An entropy bound for a polygonal well

(a) A particle in the plane has H = −∇² + N² (ħ²/2m = 1), where N = max[|−2x − 3y|, |2x + y|]. Enclose its lowest energy E₀.
(b) As in (a), with N = max[|−3x − y|, |−2x − 3y|].
(c) As in (a), with N = max[|−4x − y|, |−2x − 3y|].

Bounds are rounded outwards (lower ones down, upper ones up). Percentage gaps come from the rounded numbers as printed.

(a) Cut the polygon N ≤ 1 into triangles from the origin, which come in opposite pairs. Half of the polygon's sides are
  −2x − 3y = 1 from (−1/2, 0) to (1, −1): area 1/4, |∇N|² = 13
  2x + y = 1 from (1, −1) to (1/2, 0): area 1/4, |∇N|² = 5
So its area is A = 2(1/4 + 1/4) = 1, and |∇N|² has the mean μ = 2(13/4 + 5/4) = 9.

The logarithmic Sobolev inequality and Gibbs's principle give βE₀ ≥ 2 + ln(πβ/Z) for every β > 0, where Z = ∫exp(−βN²) = A/β. The best β makes the right side 2. The logarithmic Sobolev bound is E₀ ≥ 2√(π/A) = 2√(π) = 2√π > 3.54.

A maximum exceeds an average, so N² ≥ (4/5)(−2x − 3y)² + (1/5)(2x + y)² = 4x² + 52xy/5 + 37y²/5. With that oscillator's matrix M, E₀ ≥ √(tr M + 2√det M) = √(57/5 + 2√(64/25)) = √365/5 > 3.82, which is better.

The state exp(−aN²/2) has the energy μa + 1/a. The best width of the trial state gives E₀ ≤ 2√μ = 2√9 = 6.

So 3.82 ≤ E₀ ≤ 6.00, a gap of 36% of the upper bound. A grid gives about 4.48 (uncertified).

(b) Half of the polygon's sides are
  −3x − y = 1 from (−4/7, 5/7) to (−2/7, −1/7): area 1/7, |∇N|² = 10
  −2x − 3y = 1 from (−2/7, −1/7) to (4/7, −5/7): area 1/7, |∇N|² = 13
So its area is A = 2(1/7 + 1/7) = 4/7, and |∇N|² has the mean μ = 2(10/7 + 13/7)/(4/7) = 23/2.

The logarithmic Sobolev bound is E₀ ≥ 2√(π/A) = 2√(7π/4) = √7·√π > 4.68.

A maximum exceeds an average, so N² ≥ (1/2)(−3x − y)² + (1/2)(−2x − 3y)² = 13x²/2 + 9xy + 5y². With that oscillator's matrix M, E₀ ≥ √(tr M + 2√det M) = √(23/2 + 2√(49/4)) = √74/2 > 4.30, which is worse.

The best width of the trial state gives E₀ ≤ 2√μ = 2√(23/2) = √46 < 6.79.

So 4.68 ≤ E₀ ≤ 6.79, a gap of 31% of the upper bound. A grid gives about 5.32 (uncertified).

(c) Half of the polygon's sides are
  −4x − y = 1 from (−2/5, 3/5) to (−1/5, −1/5): area 1/10, |∇N|² = 17
  −2x − 3y = 1 from (−1/5, −1/5) to (2/5, −3/5): area 1/10, |∇N|² = 13
So its area is A = 2(1/10 + 1/10) = 2/5, and |∇N|² has the mean μ = 2(17/10 + 13/10)/(2/5) = 15.

The logarithmic Sobolev bound is E₀ ≥ 2√(π/A) = 2√(5π/2) = √10·√π > 5.60.

A maximum exceeds an average, so N² ≥ (1/2)(−4x − y)² + (1/2)(−2x − 3y)² = 10x² + 10xy + 5y². With that oscillator's matrix M, E₀ ≥ √(tr M + 2√det M) = √(15 + 2√25) = 5, which is worse.

The best width of the trial state gives E₀ ≤ 2√μ = 2√15 < 7.75.

So 5.60 ≤ E₀ ≤ 7.75, a gap of 28% of the upper bound. A grid gives about 6.22 (uncertified).